Boundary terms in a cluster bound for the spinless t–V model on a chain with triangles and five sites per cell at n = 1/2

Spinless fermions move on an infinite one-dimensional lattice with sites A, B, C, D and E in each cell. Each cell's bonds, with the far end's cell offset in brackets, are of four types:
  α: A–B, B–E
  β: A–E
  γ: B–D
  δ: C–E, A–C(1)
Coordination numbers are 3 for A, B and E, 2 for C, and 1 for D.

  H = Σ_bonds [−t T_ij + V q_i q_j],

with T_ij = c†_i c_j + h.c. and q_i = n_i − ½. Here t = 1 and V = 3. There are n = 1/2 fermions per site, or 5/2 per cell, and e is the ground-state energy per site.

Take the cluster A0 B0 D0 E0 A1 B1 C1 E1, with sites numbered 1 to 8 in that order. Sites are named by position, so B1 is site B of cell 1. Which equalities between the means of equivalent operators raise its lower bound on e most, once the weights of H's own terms are optimized?

Bounds are rounded outwards (lower ones down, upper ones up). Gaps and percentages come from the printed numbers.

Averaging a ground state over the lattice's symmetries keeps its energy and gives equivalent terms equal means. The equivalent sites are A ~ E. So if a cluster operator h has the same total coefficient, for each type of term, as one cell of H − μ Σ q_i, then 5e = ⟨h⟩, which is at least the lowest level λ of h over all sectors of particle number. Each bound has its own best μ, and a cluster's means refer to a mixture of the lowest states of h with the right density. The cluster has the bonds α 12 24 56 68, β 14 58, γ 23, δ 17 78. Equal weights give
  h = −0.5(T_12 + T_14 + T_24 + T_56 + T_58 + T_68) − (T_17 + T_23 + T_78) + 1.5(q_1 q_2 + q_1 q_4 + q_2 q_4 + q_5 q_6 + q_5 q_8 + q_6 q_8) + 3(q_1 q_7 + q_2 q_3 + q_7 q_8) − μ[0.5(q_1 + q_2 + q_4 + q_5 + q_6 + q_8) + (q_3 + q_7)],
and e ≥ −1.16881 at μ ≈ −0.54. The largest sector has 70 states. Some of the means that should agree are (uncertified)
  T_12 0.116, T_24 0.172, T_56 0.936, T_68 0.227;
  q_1 q_2 −0.006, q_2 q_4 −0.021, q_5 q_6 −0.218, q_6 q_8 −0.015;
  T_14 0.739, T_58 0.227;
  q_1 q_4 −0.191, q_5 q_8 −0.015;
  T_17 0.488, T_78 0.744;
  q_1 q_7 −0.144, q_7 q_8 −0.195;
  q_1 −0.016, q_4 0.044, q_5 −0.032, q_8 0.008;
  q_2 0.028, q_6 −0.032.
The optimized weights, at μ = −0.13, round to
  h = −1.06 T_12 − 0.64 T_24 − 0.02 T_56 − 0.28 T_68 − 0.58 T_14 − 0.42 T_58 − T_23 − 1.03 T_17 − 0.97 T_78 + 2.52 q_1 q_2 + 2.18 q_2 q_4 + 0.44 q_5 q_6 + 0.86 q_6 q_8 + 1.92 q_1 q_4 + 1.08 q_5 q_8 + 3 q_2 q_3 + 3.31 q_1 q_7 + 2.69 q_7 q_8 + 0.1 q_1 + 0.06 q_4 + 0.1 q_8 + 0.12 q_2 + 0.01 q_6 + 0.13 q_7 + 0.13 q_3.
With 0, 1, 2, … fermions the lowest levels are about 4.17, −1.22, −4.43, −5.418, −5.422, −5.409, −4.10, −0.61, 4.82. The proved minimum gives e ≥ −5.42186/5 ≥ −1.08438. A separate certificate, not shown, has less rounded coefficients, and its own minimum over all particle numbers gives −1.08336.

Upper bounds come from trial states. Uncorrelated sites, filled at random, have energy 0. A Hartree–Fock state in a doubled cell (densities that differ by up to 0.67 on equivalent sites) gives e ≤ −1.01749. Matrix-product states of bond dimension 16, 40 and 100 give e ≤ −1.04750, −1.04783 and −1.04786. A gap is the distance from a lower bound to −1.04786, relative to the energy 1.04786 gained over the uncorrelated sites.

If operators F and G are equivalent in the lattice, a multiple of F − G may be added to h, and the best one forces ⟨F⟩ = ⟨G⟩. For the five types of operator whose means disagree most, among simple ones on up to three orbitals, imposing just the most violated relation gives
  T_46 − T_25, with mean 0.110: e ≥ −1.08280;
  T_28 − T_16, with mean 0.074: e ≥ −1.08249;
  T_13 − T_34, with mean 0.073: e ≥ −1.08210;
  q_2 T_45 − q_6 T_45, with mean 0.038: e ≥ −1.08271;
  q_4 T_56 − q_5 T_24, with mean 0.038: e ≥ −1.08300.
Each step below makes such trials and keeps the best, reoptimizing all coefficients. An arrow is a translation, and ~ another symmetry.
step | F | G | their sites | ⟨F⟩, ⟨G⟩ before | both after | lower bound | its rise as a share of the starting gap
1 | T_13 | T_34 | A0 D0 ~ D0 E0 | −0.088, −0.161 | −0.118 | −1.08210 | 3.5%
2 | T_57 | T_47 | A1 C1 ~ E0 C1 | −0.012, −0.054 | −0.041 | −1.08083 | 3.6%
3 | T_28 | T_16 | B0 E1 ~ A0 B1 | −0.045, −0.114 | −0.065 | −1.08006 | 2.2%
4 | q_2 T_45 | q_6 T_45 | B0 E0 A1 ~ B1 E0 A1 | −0.038, −0.077 | −0.040 | −1.07943 | 1.8%
5 | q_5 T_68 | q_8 T_56 | A1 B1 E1 ~ E1 A1 B1 | −0.060, −0.096 | −0.082 | −1.07885 | 1.6%
6 | T_46 | T_25 | E0 B1 ~ B0 A1 | 0.082, 0.023 | 0.028 | −1.07866 | 0.5%
7 | q_8 T_46 | q_1 T_25 | E1 E0 B1 ~ A0 B0 A1 | 0.054, 0.036 | 0.041 | −1.07845 | 0.6%
8 | q_7 T_56 | q_7 T_24 | C1 A1 B1 ~ C1 B0 E0 | 0.029, 0.017 | 0.022 | −1.07829 | 0.5%
9 | T_27 | T_67 | B0 C1 ~ B1 C1 | −0.009, −0.021 | −0.013 | −1.07824 | 0.1%

At step 3 the largest mismatch, 0.072 between T_46 and T_25, would have gained 0.00025, against 0.00077 for the one kept.

Optimizing the weights of H's terms imposes 14 relations and gives −1.08336. Whole families add to that:
family | more relations | lower bound | share of that gap closed
+ q_k T_ij | 56 | −1.07807 | 15%
+ T_ij | 6 | −1.07971 | 10%
+ q_i q_j | 6 | −1.08227 | 3.1%
+ q_k q_i q_j | 17 | −1.08297 | 1.1%
+ the families on up to two orbitals together | 12 | −1.07876 | 13%
+ the families on up to three orbitals together | 85 | −1.07743 | 17%
The single families' largest mismatches at the optimized weights are q_2 T_45 −0.041 against q_6 T_45 −0.079; T_46 0.148 against T_25 0.038; q_2 q_5 0.013 against q_4 q_6 −0.010; q_2 q_4 q_5 −0.002 against q_4 q_5 q_6 −0.005.
The last row took 0.7 s from a warm start, and the nine chosen relations reach 86% of its gain over their starting point.

The gap 0.02957 of the best bound splits among the terms of H by the difference of their uncertified means:
term | coefficient per site | mean in the bound | in the best trial state | part of the gap
T_ij on α bonds | −0.4 | 0.2688 | 0.2764 | −0.003
q_i q_j on α bonds | 1.2 | −0.0412 | −0.0452 | −0.005
T_ij on β bonds | −0.2 | 0.5248 | 0.4766 | 0.010
q_i q_j on β bonds | 0.6 | −0.1282 | −0.1174 | 0.006
T_ij on γ bonds | −0.2 | 0.8794 | 0.8709 | 0.002
q_i q_j on γ bonds | 0.6 | −0.2168 | −0.2143 | 0.002
T_ij on δ bonds | −0.4 | 0.5892 | 0.5610 | 0.011
q_i q_j on δ bonds | 1.2 | −0.1641 | −0.1584 | 0.007

Result: −1.07743 ≤ e ≤ −1.04786, a gap of 2.8%. The lower bound comes from adding the families on up to three orbitals together, by a separate certificate that is not shown. The best mean-field energy found, −1.01749, is too high by 0.03037 to 0.05994.